11 repelling beads joined by 10 springs into a tree

Classical beads a to k move in a plane. Each of the springs ab, bc, cd, ck, de, dg, dh, di, dj, ef has the energy r²/2, and each of the 55 pairs of beads adds 1/r³, r being their distance. Springs can cross. Enclose the lowest energy E₀.

Bounds are rounded outwards (lower ones down, upper ones up), the best c down, and energies in other dimensions up. Unless stated otherwise, gaps come from the printed bounds.

For any w > 0, 1/r³ ≥ m(w) − wr²/2 with m = (5/2)(w/3)^(3/5), and equality at w = 3/r⁵. Giving each pair a weight w leaves Σ m(w) plus a quadratic form in the positions, with the matrix Ω = L − L(w), where L is the springs' graph Laplacian and L(w) that of the weights. So Ω ⪰ 0 proves E₀ ≥ Σ m(w).

Equal weights. The degrees are 1, 2, 3, 6, 2, 1, 1, 1, 1, 1, 1, and det(λ − L) = λ(λ − 1)³(λ⁷ − 17λ⁶ + 106λ⁵ − 312λ⁴ + 457λ³ − 321λ² + 101λ − 11). Its lowest nonzero root, 0.2298, must cover the eigenvalue 11w of L(w), so w = 0.02089 (rounded down) and E₀ ≥ 6.98.

Paths. There are 10, 20, 17, 7, 1 pairs at graph distances D = 1, 2, 3, 4, 5. Try w = c/D⁵. By Cauchy–Schwarz a pair's r² is at most D times the sum of r² along a shortest path, so it loads each spring there by c/D⁴, shared equally among such paths. The loads, divided by c, are
cd: 1 + 7/16 + 12/81 + 7/256 + 1/625 = 1.6146
de: 1 + 6/16 + 7/81 + 3/256 + 1/625 = 1.4747
dg dh di dj: 1 + 5/16 + 3/81 + 1/256 = 1.3534
bc: 1 + 3/16 + 7/81 + 6/256 + 1/625 = 1.299
ck: 1 + 2/16 + 6/81 + 1/256 = 1.203
ef: 1 + 1/16 + 5/81 + 2/256 + 1/625 = 1.1336
ab: 1 + 1/16 + 2/81 + 5/256 + 1/625 = 1.1083
Loads up to 1 keep Ω ⪰ 0, so c ≈ 0.619. The unrounded c gives m ≈ 0.9701, 0.1213, 0.0359, 0.0152, 0.0078 and E₀ ≥ 12.85. Testing Ω directly allows c = 0.7469, for 14.37.

Free weights. E is convex in the Gram matrix of the beads, so its minimum in 10 dimensions is easy to find, and its unrounded distances give the best w, here rounded down.
pairs | D | r | w | m | r in 2D
ab | 1 | 1.276 | 0.886 | 1.2026 | 1.28
bc | 1 | 1.349 | 0.671 | 1.0179 | 1.38
cd | 1 | 1.497 | 0.399 | 0.7452 | 1.70
ck | 1 | 1.321 | 0.746 | 1.0847 | 1.34
de | 1 | 1.433 | 0.496 | 0.8491 | 1.57
dg dh di dj | 1 | 1.390 | 0.578 | 0.9307 | 1.38–1.51
ef | 1 | 1.285 | 0.854 | 1.1764 | 1.29
ac | 2 | 2.624 | 0.0241 | 0.1383 | 2.65
bd | 2 | 2.613 | 0.0246 | 0.1400 | 2.88
bk | 2 | 2.090 | 0.0751 | 0.2736 | 1.89
ce | 2 | 2.378 | 0.0394 | 0.1858 | 2.87
cg ch ci cj | 2 | 2.268 | 0.05 | 0.2143 | 1.60–3.16
df | 2 | 2.718 | 0.0202 | 0.1244 | 2.87
dk | 2 | 2.485 | 0.0316 | 0.1627 | 2.79
eg eh ei ej | 2 | 2.170 | 0.0622 | 0.2443 | 1.49–2.97
gh gi gj hi hj ij | 2 | 2.121 | 0.0699 | 0.2620 | 1.44–2.88
ad | 3 | 3.833 | 0.00362 | 0.0443 | 4.11
ak | 3 | 3.158 | 0.00954 | 0.0793 | 2.90
be | 3 | 3.356 | 0.00704 | 0.0661 | 4.22
bg bh bi bj | 3 | 3.207 | 0.00884 | 0.0758 | 2.09–4.28
cf | 3 | 3.521 | 0.00554 | 0.0572 | 4.05
ek | 3 | 3.184 | 0.00916 | 0.0774 | 3.47
fg fh fi fj | 3 | 3.261 | 0.00813 | 0.0721 | 2.46–4.26
gk hk ik jk | 3 | 3.095 | 0.0105 | 0.0840 | 1.99–4.19
ae | 4 | 4.490 | 0.00164 | 0.0276 | 5.49
ag ah ai aj | 4 | 4.325 | 0.00198 | 0.0309 | 3.11–5.46
bf | 4 | 4.364 | 0.00189 | 0.0300 | 5.42
fk | 4 | 4.178 | 0.00235 | 0.0342 | 4.40
af | 5 | 5.384 | 0.000663 | 0.0160 | 6.70
Ω has the diagonal 0.067, 0.299, 0.915, 2.713, 0.344, 0.083, 0.071, 0.071, 0.071, 0.071, 0.084, and exact elimination finds only the positive pivots 0.07, 0.104, 0.108, 0.220, 0.140, 0.0005, 0.0006, 0.0006, 0.0005, 0.0004. So E₀ ≥ 15.71. Weights of 14 digits (0.01 s) give 15.72, and with the best of 150 descents in 2D,
15.72 ≤ E₀ ≤ 17.16.

Relative to the upper bound, the gap is 59% with equal weights, 25% with paths, 16% with the best c and 8.4% with free weights. The relaxed optimum spans 6 dimensions (numerically), with Σx² = 24.3, 7.32, 3.79, 2.25, 2.25, 2.25 along its principal axes. The trial has Σx² = 38.1, 11.5. Of the gap, from unrounded values, 0.2% is the quadratic form Ω, and the tangents lose 99.8%, led by the rows of gh (28.4%), eg (24.1%) and cg (19.3%). The best energies found in 1D (30.42) and in 3D (16.00) obey the same bound.